Bounds on ground-state correlations in the Hubbard model on the anisotropic triangular lattice at n = 5/8

Spin-½ electrons move on an infinite two-dimensional lattice. The bond vectors, in the lattice basis, are of two types:
  α (sides): (1,0), (0,1), with t = 1
  β (one diagonal): (1,1), with t = 0.5
Each site has six bonds.

  H = −Σ_bonds t T_ij + Σ_sites U d_i,

with T_ij = Σ_σ (c†_iσ c_jσ + h.c.), n_i = n_i↑ + n_i↓ and d_i = n_i↑ n_i↓. Here U = 2. There are n = 5/8 electrons per site, and e is the ground-state energy per site. What can be proved about ⟨d(00)⟩ and ⟨T(00,11)⟩ and about other local means, in any ground state averaged over the translations and point symmetries of H? Sites are named by position, so 10 is the site at (1,0).

Bounds and proved ranges are rounded outwards (lower ends down, upper ends up), and a tiny safety margin can shift even round values. Percentages and ratios come from the printed numbers.

Averaging also over spin rotations changes none of the means bounded here. The state's expectation values (moments) have the given density, and obey four more kinds of constraint. Minimizing and maximizing a mean over all symmetric moments that do so is a semidefinite program, whose dual certifies the range.

Positivity: ⟨O†O⟩ ≥ 0 for every O on one bond, and for all linear combinations of the following. Operators are taken from windows: those of radius 0 to 2, counted in bonds, around the sites 00 01 11 hold 3, 12 and 27 sites. The largest supplies c_i; b_i. That of radius 0 supplies S_i; {n_i, n_i²}; c_i c_i; c†_i c_j; c_i c_j; ñ_i c_j; S_i c_j; c†_i c_j c_j; S_i S_j; c†_i c_j c_k; S_i b_j. Here a pair i, j is a bond; a triple i, j, k is any three connected sites; ñ_i = n_i − 1; b_iσ = (2n_i,−σ − 1)c_iσ; S is the spin. Adjoints and all spin components are included. Positivity is also imposed for all O on the sites 00 01 10 11. These involve 815 moments and give e ≥ −1.621.

Energy: a ground state lies below every trial state. Uncorrelated sites, filled at random so as to minimize just the on-site terms, have energy 0. A Hartree–Fock state with no appreciable local spins and about equal densities on all sites gives e ≤ −1.492. Separate strips holding 5/6 of the bonds, in matrix-product states of bond dimension 50, give e ≤ −1.297. So the moments' energy is held below −1.492.

Stationarity: ⟨[H, O]⟩ = 0 for every number-conserving O. A search among O of low degree gave 13 independent equations with no new moments, raising the bound to −1.620. Examples follow. We write P_ij = c†_i↑ c†_i↓ c_j↓ c_j↑ + h.c., X_ij = Σ_σ (c†_iσ c_jσ + h.c.) n_i,−σ, Y_ij = Σ_σ (c†_iσ c_jσ + h.c.)(n_i,−σ − n_j,−σ)², S_ij = ½ c†_i σ c_j + h.c. (σ being the Pauli matrices) and R_kij = c†_k↑ c†_k↓ (c_i↓ c_j↑ + c_j↓ c_i↑) + h.c.
O = Σ_σ n_i,−σ c†_iσ c_jσ − h.c., with i = 21, j = 11, gives after merging equivalent terms
  4⟨d(11)⟩ − ⟨n(11) n(21)⟩ + 4⟨S(11)·S(21)⟩ + 2⟨P(11,21)⟩ + 0.5⟨X(11,21)⟩ + ⟨Y(11,21)⟩ + ⟨X(11,22)⟩ + ⟨X(12,21)⟩ + ⟨X(01,21)⟩ + 0.5⟨X(11,32)⟩ − 0.25⟨n(11) T(21,22)⟩ − 0.5⟨n(21) T(11,22)⟩ + ⟨S(11)·S(21,22)⟩ + 2⟨S(21)·S(11,22)⟩ + 0.5⟨R(11,21,22)⟩ + ⟨R(21,11,22)⟩ − 0.5⟨n(21) T(11,20)⟩ + 2⟨S(21)·S(11,20)⟩ + ⟨R(21,11,20)⟩ − 0.5⟨n(21) T(11,31)⟩ + 2⟨S(21)·S(11,31)⟩ + ⟨R(21,11,31)⟩ − 0.25⟨n(21) T(11,32)⟩ + ⟨S(21)·S(11,32)⟩ + 0.5⟨R(21,11,32)⟩ = 0.
Without stationarity, the moments found at the lowest and highest ⟨d(00)⟩ make it −0.85 and 0.74.
O = Σ_σ n_i,−σ c†_iσ c_jσ − h.c., with i = 22, j = 11, gives after merging equivalent terms
  2⟨d(11)⟩ + 2⟨X(11,12)⟩ − 0.5⟨n(11) n(22)⟩ + 2⟨S(11)·S(22)⟩ + ⟨P(11,22)⟩ + ⟨Y(11,22)⟩ + 2⟨X(01,22)⟩ + 0.5⟨X(00,22)⟩ − ⟨n(11) T(12,22)⟩ + 4⟨S(11)·S(12,22)⟩ + 2⟨R(11,12,22)⟩ − ⟨n(22) T(11,23)⟩ + 4⟨S(22)·S(11,23)⟩ + 2⟨R(22,11,23)⟩ − 0.25⟨n(22) T(11,33)⟩ + ⟨S(22)·S(11,33)⟩ + 0.5⟨R(22,11,33)⟩ = 0.
Without stationarity, the moments found at the lowest and highest ⟨d(00)⟩ make it −0.72 and 0.54.

Stability: the state is a ground state of H − μN for some chemical potential μ, so ⟨O†[H − μN, O]⟩ ≥ 0. This is imposed for linear combinations of one-site operators from the window of radius 0. Since μ is unknown, they have to conserve N. For Hermitian O it is the sum rule ⟨[O, [H, O]]⟩ ≥ 0:
  O = d(00) gives 4⟨X(00,01)⟩ + ⟨X(00,11)⟩ ≥ 0;
  O = n(00) gives 4⟨T(00,01)⟩ + ⟨T(00,11)⟩ ≥ 0.

The table has the proved ranges as constraints are added, and then as some are weakened again.
constraints | ⟨d(00)⟩ | ⟨T(00,11)⟩ | seconds
single bonds and energy | 0.000 to 0.275 | −1.251 to 1.251 | 0.1
positivity and energy | 0.014 to 0.131 | 0.224 to 0.809 | 8
+ stationarity | 0.024 to 0.120 | 0.227 to 0.808 | 7
+ stability | 0.024 to 0.120 | 0.227 to 0.808 | 7
no energy ceiling | 0.000 to 0.313 | −0.842 to 1.089 | 6
no energy ceiling and no stability | 0.000 to 0.313 | −1.084 to 1.089 | 6
For ⟨d(00)⟩, stationarity narrows the range by 18%. With no ceiling it is 3.3 times as wide. For ⟨T(00,11)⟩, stationarity narrows the range hardly at all. With no ceiling it is 3.3 times as wide, and there stability cuts 11% of the range.

With all constraints, the proved ranges are these, beside uncertified values.
mean | bonds apart | proved range | best trial state
⟨d(00)⟩ | 0 | 0.024 to 0.120 | 0.098
⟨T(00,11)⟩ | 1 | 0.227 to 0.808 | 0.539
⟨T(00,01)⟩ | 1 | 0.598 to 0.765 | 0.709
⟨S(00)·S(11)⟩ | 1 | −0.214 to 0.062 | −0.027
⟨S(00)·S(01)⟩ | 1 | −0.157 to 0.014 | −0.047
⟨n(00) n(01)⟩ | 1 | 0.191 to 0.486 | 0.328
⟨n(00) n(11)⟩ | 1 | 0.174 to 0.547 | 0.354
⟨P(00,01)⟩ | 1 | −0.050 to 0.156 | 0.063
⟨P(00,11)⟩ | 1 | −0.111 to 0.172 | 0.036

The sign of the spin correlation is left open for ⟨S(00)·S(11)⟩ and ⟨S(00)·S(01)⟩. The energy itself is known to 8.6% of the 1.492 gained over the uncorrelated sites: −1.620 ≤ e ≤ −1.492.